A two-dimensional donor in a disc with a magnetic field: Temple and Lehmann bounds

In effective atomic units, H = ½(−i∇ + A)² − 1/r acts in the 2D continuum region r < 8, with ψ = 0 at r = 8. The vector potential A_φ = 0.05r describes a uniform field B = 0.1. States go as e^(imφ). Enclose E, the second level with m = −3. Levels are counted within that sector.

Bounds, including intermediate ones, are rounded outwards (lower ones down, upper ones up). Gaps and percentages come from the printed numbers.

If E < ρ ≤ E₃, the third level, then (H − E)(H − ρ) ≥ 0. That gives Temple's E ≥ ⟨H⟩ − variance/(ρ − ⟨H⟩) whenever ⟨H⟩ < ρ. Here ½(m/r + A_φ)² = 4.5/r² − 0.15 + 0.00125r². The terms −0.15 + 0.00125r² are at least −0.15. Removing the wall at r = 8 lowers every level, to the Coulomb level n = 3 + 5/2 = 11/2, so E₃ ≥ −1²/(2·5.5²) − 0.15 ≥ −0.1666. A share 0.18 of the kinetic energy holds −1/r above its level n = 7/2, −(2/49)/0.18. The other 0.82 sees the empty cavity, whose third level exceeds 1.323, so E₃ ≥ 0.82·1.323 − (2/49)/0.18 − 0.15 ≥ 0.7081. The tangent 1/r ≤ (11/8)/r² + 2/11 turns the empty cavity's Bessel order 3 into 5/2. That function's third positive zero exceeds 12.322, so E₃ ≥ 12.322²/128 − 2/11 − 0.15 ≥ 0.8543. Rounding down, take ρ = 0.85.

Put r = 8x and write the radial function as r³ f(x). On 0 < x < 1,
  Hf = [−25x f″ − 175f′ − (400 + 480x − 256x³)f]/(3200x).
The measure is x⁷ dx, and f needs f(1) = 0. The first three basis functions are
  f₁ = 1 − x,  Hf₁ = −(9/128)/x − 1/40 + (3/20)x + (2/25)x² − (2/25)x³
  f₂ = x − x²,  Hf₂ = −(7/128)/x − (1/40)x + (3/20)x² + (2/25)x³ − (2/25)x⁴
  f₃ = x² − x³,  Hf₃ = −1/8 + (11/128)x − (1/40)x² + (3/20)x³ + (2/25)x⁴ − (2/25)x⁵
i, j | ⟨fᵢ, fⱼ⟩ | ⟨fᵢ, Hfⱼ⟩ | ⟨Hfᵢ, Hfⱼ⟩
1, 1 | 1/360 | 16417/88704000 | 616757/2928640000
1, 2 | 1/495 | 6673/32947200 | ≈2.52025862e-4
2, 2 | 1/660 | 10277/46126080 | ≈3.03506978e-4
1, 3 | 1/660 | 773/3843840 | ≈2.82813242e-4
2, 3 | 1/858 | 64321/288288000 | ≈3.43151173e-4
3, 3 | 1/1092 | 6211/27456000 | ≈3.91433400e-4

The 2×2 secular equation ε² − 0.634995ε + 0.00168196 ≈ 0 has roots 0.0026600 and 0.63234 (rounded up), so E ≤ 0.63234. Lehmann's vector, which maximizes the Temple bound, is near
  f = 2f₁ − f₂ = 2 − 3x + x²,
  Hf = −(11/128)/x − 1/20 + (13/40)x + (1/100)x² − (6/25)x³ + (2/25)x⁴,
with ⟨H⟩ ≈ 0.03365 and variance 0.02918. Subtracting 0.02918/0.8164 ≈ 0.03574 gives E ≥ −0.0021.
The 3×3 secular equation ε³ − 1.96569ε² + 0.607199ε + 3.61442e-4 ≈ 0 has roots −0.00059411, 0.38465 and 1.5817 (rounded up), so E ≤ 0.38465. Lehmann's vector is near
  f = 15f₁ − 37f₂ + 21f₃ = 15 − 52x + 58x² − 21x³,
  Hf = (31/32)/x − 3 + (3187/640)x − (39/8)x² − (101/100)x³ + (116/25)x⁴ − (42/25)x⁵,
with ⟨H⟩ = 130129/331200 ≈ 0.3929 and variance 0.01319. Subtracting 0.01319/0.4571 ≈ 0.0289 gives E ≥ 0.3640.

More polynomials close the gap, which is given relative to Δ = E₃ − E ≈ 0.545:
functions | Ritz upper | Temple with Ritz's vector | Lehmann lower | gap/Δ | seconds
2 | 0.64 | −2.68 | 0.00 | 1.2 | 0.002
3 | 0.385 | 0.285 | 0.364 | 0.039 | 0.002
4 | 0.3786 | 0.3699 | 0.3743 | 0.0079 | 0.004
5 | 0.37745 | 0.37404 | 0.37672 | 0.0013 | 0.006
7 | 0.3773017 | 0.3772792 | 0.3772945 | 1.3e-5 | 0.009
9 | 0.377301115 | 0.377301062 | 0.377301097 | 3.3e-8 | 0.01

The lower bound that each floor gives, with three functions (the last is min Hψ/ψ for a polynomial with two nodes):
floor | ρ | Lehmann
free atom | −0.1666 | no bound
shared kinetic energy | 0.7081 | 0.3514
inverse-square tangent | 0.8543 | 0.3648
local energy | 0.922 | 0.3686
At ρ = 0.85, raising the lower bound from 0.364 to 0.377301097 closes 63% of the 3-function gap.

Local-energy bounds on the same level as the outer wall moves:
outer wall's r | lower | upper
5.6 | 1.03277 | 1.03278
7.2 | 0.51922 | 0.51923
8 | 0.37730 | 0.37731
10.4 | 0.15033 | 0.15034